Boundary terms in a cluster bound for the t–J model on a chain with four-rings, hexagons and five sites per cell at n = 7/10

Spin-½ electrons move on an infinite one-dimensional lattice with sites A, B, C, D and E in each cell, and the operators c are projected so that no site is doubly occupied. Each cell's bonds, with the far end's cell offset in brackets, are of four types:
  α: A–D
  β: B–C, C–E
  γ: B–D, E–D(1)
  δ: B–C(1), C–E(1)
Coordination numbers are 1 for A, 3 for B, D and E, and 4 for C.

  H = Σ_bonds [−t T_ij + J(S_i·S_j − (1/4) n_i n_j)],

with T_ij = Σ_σ (c†_iσ c_jσ + h.c.), n_i = n_i↑ + n_i↓ and S_i the spin at i. Here t = 1 and J = 0.4. There are n = 7/10 electrons per site, or 7/2 per cell, and e is the ground-state energy per site.

Take the cluster A0 B0 C0 D0 C1 E1, with sites numbered 1 to 6 in that order. Sites are named by position, so B1 is site B of cell 1. Which equalities between the means of equivalent operators raise its lower bound on e most, starting from equal weights?

Bounds are rounded outwards (lower ones down, upper ones up). Gaps and percentages come from the printed numbers.

Averaging a ground state over the lattice's symmetries keeps its energy and gives equivalent terms equal means. The equivalent sites are B ~ E. So if a cluster operator h has the same total coefficient, for each type of term, as one cell of H − μ Σ n_i, then 5e − 3.5μ = ⟨h⟩, which is at least the lowest level λ of h over all sectors of particle number and Sᶻ. Each bound has its own best μ, and a cluster's means refer to a mixture of the lowest states of h with the right density. The cluster has the bonds α 14, β 23 56, γ 24, δ 25 36. Equal weights give
  h = −(T_14 + T_23 + T_25 + T_36 + T_56) − 2 T_24 + 0.4(S_1·S_4 + S_2·S_3 + S_2·S_5 + S_3·S_6 + S_5·S_6) − 0.1(n_1 n_4 + n_2 n_3 + n_2 n_5 + n_3 n_6 + n_5 n_6) + 0.8 S_2·S_4 − 0.2 n_2 n_4 − μ[(n_1 + n_2 + n_4 + n_6) + 0.5(n_3 + n_5)],
and e ≥ −0.9026 at μ ≈ 1.41. The largest sector has 90 states. Some of the means that should agree are (uncertified)
  T_23 0.479, T_56 0.599;
  S_2·S_3 −0.062, S_5·S_6 −0.201;
  n_2 n_3 0.295, n_5 n_6 0.318;
  T_25 0.479, T_36 0.599;
  S_2·S_5 −0.062, S_3·S_6 −0.201;
  n_2 n_5 0.295, n_3 n_6 0.318;
  n_2 0.594, n_6 0.696.

Upper bounds come from trial states. Uncorrelated sites, filled at random, have energy about −0.0686. A Fermi sea with one fixed spin direction on each site (a net spin of 0.35 per site) gives e ≤ −0.6093. Matrix-product states of bond dimension 16, 40 and 100 give e ≤ −0.6936, −0.7285 and −0.7407. A gap is the distance from a lower bound to −0.7407, relative to the energy −0.0686 + 0.7407 = 0.6721 gained over the uncorrelated sites.

If operators F and G are equivalent in the lattice, a multiple of F − G may be added to h, and the best one forces ⟨F⟩ = ⟨G⟩. We write S_ij = ½ c†_i σ c_j + h.c. (σ being the Pauli matrices). For the five types of operator whose means disagree most, among simple ones on up to three orbitals, imposing just the most violated relation gives
  n_5 T_36 − n_3 T_25, with mean 0.223: e ≥ −0.8956;
  n_3 T_56 − n_5 T_23, with mean 0.223: e ≥ −0.8956;
  S_2·S_35 − S_6·S_35, with mean 0.217: e ≥ −0.8863;
  S_3·S_25 − S_5·S_36, with mean 0.196: e ≥ −0.8883;
  S_5·S_23 − S_3·S_56, with mean 0.196: e ≥ −0.8883.
Each step below makes such trials and keeps the best, reoptimizing all coefficients. An arrow is a translation, and ~ another symmetry.
step | F | G | their sites | ⟨F⟩, ⟨G⟩ before | both after | lower bound | its rise as a share of the starting gap
1 | S_2·S_35 | S_6·S_35 | B0 C0 C1 ~ E1 C0 C1 | −0.112, −0.329 | −0.202 | −0.8863 | 10%
2 | n_6 S_3·S_5 | n_2 S_3·S_5 | E1 C0 C1 ~ B0 C0 C1 | −0.005, −0.069 | −0.069 | −0.8792 | 4.4%
3 | n_6 | n_2 | E1 ~ B0 | 0.682, 0.614 | 0.632 | −0.8763 | 1.8%
4 | n_2 T_36 | n_6 T_25 | B0 C0 E1 ~ E1 B0 C1 | 0.376, 0.365 | 0.369 | −0.8762 | 0.1%
5 | n_2 T_56 | n_6 T_23 | B0 C1 E1 ~ E1 B0 C0 | 0.383, 0.361 | 0.374 | −0.8747 | 0.9%

At step 2 the largest mismatch, 0.097 between S_5·S_23 and S_3·S_56, would have gained 0.0033, against 0.0071 for the one kept. Steps 1, 2, 4 and 5 bring in operators that h did not contain. Rounded to three decimals, the final certificate, at μ = 1.103, adds to h
  −0.216(S_2·S_35 − S_6·S_35) + 1.309(n_6 S_3·S_5 − n_2 S_3·S_5) + 1.885(n_6 − n_2) + 0.767(n_2 T_36 − n_6 T_25) + 0.766(n_2 T_56 − n_6 T_23).
With 0, 1, 2, … electrons the lowest levels are about 0.00, −4.71, −6.74, −7.73, −8.234, −8.234, −7.49. The proved minimum gives e ≥ [−8.2338 + 1.103 × 3.5]/5 ≥ −0.8747.

Optimizing the weights of H's terms imposes 8 relations and gives −0.8760. Whole families add to that:
family | more relations | lower bound | share of that gap closed
+ S_k·S_ij | 6 | −0.8747 | 1.0%
+ n_k S_i·S_j | 6 | −0.8747 | 1.0%
+ n_k T_ij | 6 | −0.8753 | 0.5%
+ the families on up to three orbitals together | 20 | −0.8747 | 1.0%
The single families' largest mismatches at the optimized weights are S_5·S_23 −0.235 against S_3·S_56 −0.256; n_6 S_3·S_5 −0.033 against n_2 S_3·S_5 −0.053; n_2 T_36 0.372 against n_6 T_25 0.367.
The family n_k n_i n_j, with two relations, gains next to nothing alone and has no row. The last row took 0.2 s from a warm start, and the five chosen relations reach 100% of its gain over their starting point.

The gap 0.1340 of the best bound splits among the terms of H by the difference of their uncertified means:
term | coefficient per site | mean in the bound | in the best trial state | part of the gap
T_ij on α bonds | −0.2 | 0.2749 | 0.4129 | −0.0276
S_i·S_j on α bonds | 0.08 | −0.4630 | −0.3778 | 0.0068
n_i n_j on α bonds | −0.02 | 0.6699 | 0.5466 | 0.0025
T_ij on β bonds | −0.4 | 0.5749 | 0.4542 | 0.0483
S_i·S_j on β bonds | 0.16 | −0.1143 | −0.0888 | 0.0041
n_i n_j on β bonds | −0.04 | 0.2850 | 0.3765 | −0.0037
T_ij on γ bonds | −0.4 | 0.5325 | 0.4582 | 0.0297
S_i·S_j on γ bonds | 0.16 | −0.1283 | −0.0717 | 0.0091
n_i n_j on γ bonds | −0.04 | 0.4117 | 0.4105 | 0.00005
T_ij on δ bonds | −0.4 | 0.5748 | 0.4128 | 0.0648
S_i·S_j on δ bonds | 0.16 | −0.1143 | −0.0901 | 0.0039
n_i n_j on δ bonds | −0.04 | 0.2850 | 0.3849 | −0.0040

Result: −0.8747 ≤ e ≤ −0.7407, a gap of 20%. The lower bound comes from step 5, as worked above. The best mean-field energy found, −0.6093, is too high by 0.1314 to 0.2654.